One electron on the bare nuclei of C₄H₆O (SMILES C=CC(C)=O)

The 11 nuclei of C₄H₆O are fixed by this idealized Z-matrix, in bohr and degrees:
C1
C2 C1 2.55
C3 C2 2.8 C1 125
C4 C3 2.85 C2 120 C1 0
O5 C3 2.3 C2 119 C1 180
H6 C1 2.05 C2 123 C3 0
H7 C1 2.05 C2 120 C3 180
H8 C2 2.05 C1 121 H6 180
H9 C4 2.05 C3 109 C2 180
H10 C4 2.05 C3 110 C2 60
H11 C4 2.05 C3 110 C2 −60
One nonrelativistic electron in ℝ³ has H = −½Δ − Σ Zᵢ/rᵢ in atomic units. We enclose the deepest levels of this ion, C₄H₆O³⁷⁺.

Bounds are rounded outwards (lower ones down, upper ones up). Percentages come from the printed numbers.

Near a nucleus Z, the other 10 attract by Φ + U₁ + U₂ + …, where the multipole Uₗ has the angular mean square (Mₗrˡ)²/(2l+1), so M₁ is the field. Its 1s level should be near e = −Z²/2 − Φ. Distances are shown rounded, but all sums use them unrounded.
C1: Φ = 6/2.55 + 6/4.75 + 6/5.70 + 8/6.76 + 2×1/2.05 + 1/4.01 + 1/7.70 + 2×1/5.66 ≈ 7.561, so e ≈ −25.561. The fields, 0.92 from C2, 0.27 from C3, 0.24 from H6, 0.24 from H7 and 6 more, combine to M₁ = 1.31; M₂ = 0.452 and M₃ = 0.209.
C2: Φ = 6/2.55 + 6/2.8 + 6/4.89 + 8/4.40 + 1/4.05 + 1/3.99 + 1/2.05 + 1/6.57 + 2×1/5.43 ≈ 9.046, so e ≈ −27.046. The fields, 0.92 from C1, 0.77 from C3, 0.41 from O5, 0.25 from C4 and 6 more, combine to M₁ = 0.954; M₂ = 0.548 and M₃ = 0.238.
C3: Φ = 6/4.75 + 6/2.8 + 6/2.85 + 8/2.3 + 1/5.30 + 1/6.59 + 1/4.09 + 1/4.02 + 2×1/4.04 ≈ 10.319, so e ≈ −28.319. The fields, 1.5 from O5, 0.77 from C2, 0.74 from C4, 0.27 from C1 and 6 more, combine to M₁ = 0.428; M₂ = 0.733 and M₃ = 0.396.
C4: Φ = 6/5.70 + 6/4.89 + 6/2.85 + 8/4.49 + 1/5.15 + 1/7.75 + 1/6.67 + 3×1/2.05 ≈ 8.102, so e ≈ −26.102. The fields, 0.74 from C3, 0.40 from O5, 0.25 from C2, 0.24 from H9 and 6 more, combine to M₁ = 1.22; M₂ = 0.244 and M₃ = 0.203.
O5: Φ = 6/6.76 + 6/4.40 + 6/2.3 + 6/4.49 + 1/7.57 + 1/8.39 + 1/4.75 + 1/4.70 + 2×1/5.82 ≈ 7.214, so e ≈ −39.214. The fields, 1.1 from C3, 0.31 from C2, 0.30 from C4, 0.13 from C1 and 6 more, combine to M₁ = 1.89; M₂ = 0.592 and M₃ = 0.222.

Cutting space into disjoint balls and their exterior, with Neumann conditions, lowers every level. For a nucleus alone in a ball of radius d, the slopes of hydrogen's regular s and p solutions at Zd give floors, in units of Z²: O (d = 1) has its first two levels above −0.501×64 and −0.159×64; C (d = 0.9) has its first two levels above −0.504×36 and −0.183×36; H (d = 0.6) has no level under −2.557. In C3's ball the others attract by at most Σ Z/(distance − 0.9) ≈ 6/3.85 + 6/1.9 + 6/1.95 + 8/1.4 + 1/4.40 + 1/5.69 + 1/3.19 + 1/3.12 + 2×1/3.14, which rounds up to 15.2. The exterior's potential is harmonic, so it is lowest on some ball's surface. For each ball, here are that attraction, the floors under its first two levels, and the floor under the potential on its surface.
ball | others | first | second | surface
C1 | 10.5 | −28.7 | −17.1 | −17.2
C2 | 12.8 | −31.0 | −19.4 | −19.5
C3 | 15.2 | −33.4 | −21.8 | −21.9
C4 | 11.3 | −29.5 | −17.9 | −18.0
O5 | 10.4 | −42.5 | −20.6 | −18.4
H8 (the worst H) | 11.5 | −14.1 | – | −13.2
So at most 5 levels lie under ρ = −21.9, set by C3's surface, and the ground energy is at least −42.5, against −722 for the united atom.

With that count, Temple's lower bound lies about σ²/(−21.9 − e) under the energy of a trial function with variance σ². A plain 1s has σ² ≈ M₁²/Z² + 9M₂²/2Z⁴ + 45M₃²/Z⁶. The factor 1 + Σ Uₗ(1/(lZ²) + r/((l+1)Z)), over l ≤ L, cancels those multipoles and gains about 9M₁²/4Z⁴ + 15M₂²/2Z⁶ + 525M₃²/8Z⁸.
C1: σ² ≈ 1.31²/36 + 0.452²/288 + 0.209²/1037 ≈ 0.048, and with every remainder bounded it is at most 0.049, costing 0.049/3.66 = 0.013. Polarizing gains 0.0030 + 3.3×10⁻⁵ + 1.7×10⁻⁶, and leaves σ² ≤ 0.0012, 0.00017, 0.00011 for L = 1, 2, 3.
C2: σ² ≈ 0.954²/36 + 0.548²/288 + 0.238²/1037 ≈ 0.026, and with every remainder bounded it is at most 0.027, costing 0.027/5.15 = 0.0052. Polarizing gains 0.0016 + 4.8×10⁻⁵ + 2.2×10⁻⁶, and leaves σ² ≤ 0.0012, 0.00011, 3.3×10⁻⁵ for L = 1, 2, 3.
C3: σ² ≈ 0.428²/36 + 0.733²/288 + 0.396²/1037 ≈ 0.0071, and with every remainder bounded it is at most 0.0073, costing 0.0073/6.42 = 0.0011. Polarizing gains 0.00032 + 8.6×10⁻⁵ + 6.1×10⁻⁶, and leaves σ² ≤ 0.0022, 0.00022, 3.1×10⁻⁵ for L = 1, 2, 3.
C4: σ² ≈ 1.22²/36 + 0.244²/288 + 0.203²/1037 ≈ 0.042, and with every remainder bounded it is at most 0.043, costing 0.043/4.20 = 0.010. Polarizing gains 0.0026 + 9.6×10⁻⁶ + 1.6×10⁻⁶, and leaves σ² ≤ 0.00049, 0.00013, 7.8×10⁻⁵ for L = 1, 2, 3.
O5: σ² ≈ 1.89²/64 + 0.592²/910 + 0.222²/5825 ≈ 0.056, and with every remainder bounded it is at most 0.057, costing 0.057/17.3 = 0.0033. Polarizing gains 0.0020 + 1.0×10⁻⁵ + 1.9×10⁻⁷, and leaves σ² ≤ 0.00057, 4.5×10⁻⁵, 3.2×10⁻⁵ for L = 1, 2, 3.

Lehmann's method treats the 5 functions together: if (H−λ)(H−ρ) is negative on the span of m of them, m levels lie between λ and ρ. Terms between sites are bounded by Cauchy–Schwarz. This and Ritz's upper bounds take 0.6 s of interval arithmetic. The table has each level's enclosure without polarization, its widths before rounding as L grows, and the best enclosure.
level | near | L=0 | widths at L=1, 2, 3 | best | width/Φ
1 | O5 | [−39.2169, −39.2135] | 3×10⁻⁵, 2×10⁻⁶, 2×10⁻⁶ | [−39.215536, −39.215533] | 4×10⁻⁵%
2 | C3 | [−28.3206, −28.3193] | 0.0003, 4×10⁻⁵, 6×10⁻⁶ | [−28.319788, −28.319781] | 7×10⁻⁵%
3 | C2 | [−27.0508, −27.0455] | 0.0002, 2×10⁻⁵, 7×10⁻⁶ | [−27.047190, −27.047182] | 9×10⁻⁵%
4 | C4 | [−26.113, −26.102] | 0.0001, 3×10⁻⁵, 2×10⁻⁵ | [−26.10490, −26.10487] | 0.0004%
5 | C1 | [−25.575, −25.560] | 0.0003, 4×10⁻⁵, 3×10⁻⁵ | [−25.56376, −25.56373] | 0.0004%

The C levels spread over at least 2.75, from C3 up to C1. To more digits C1's e is in [−25.5606972, −25.5606971], so level 5 lies between 0.00303 and 0.00307 below it. The balls' −42.5 was 8.4% too low.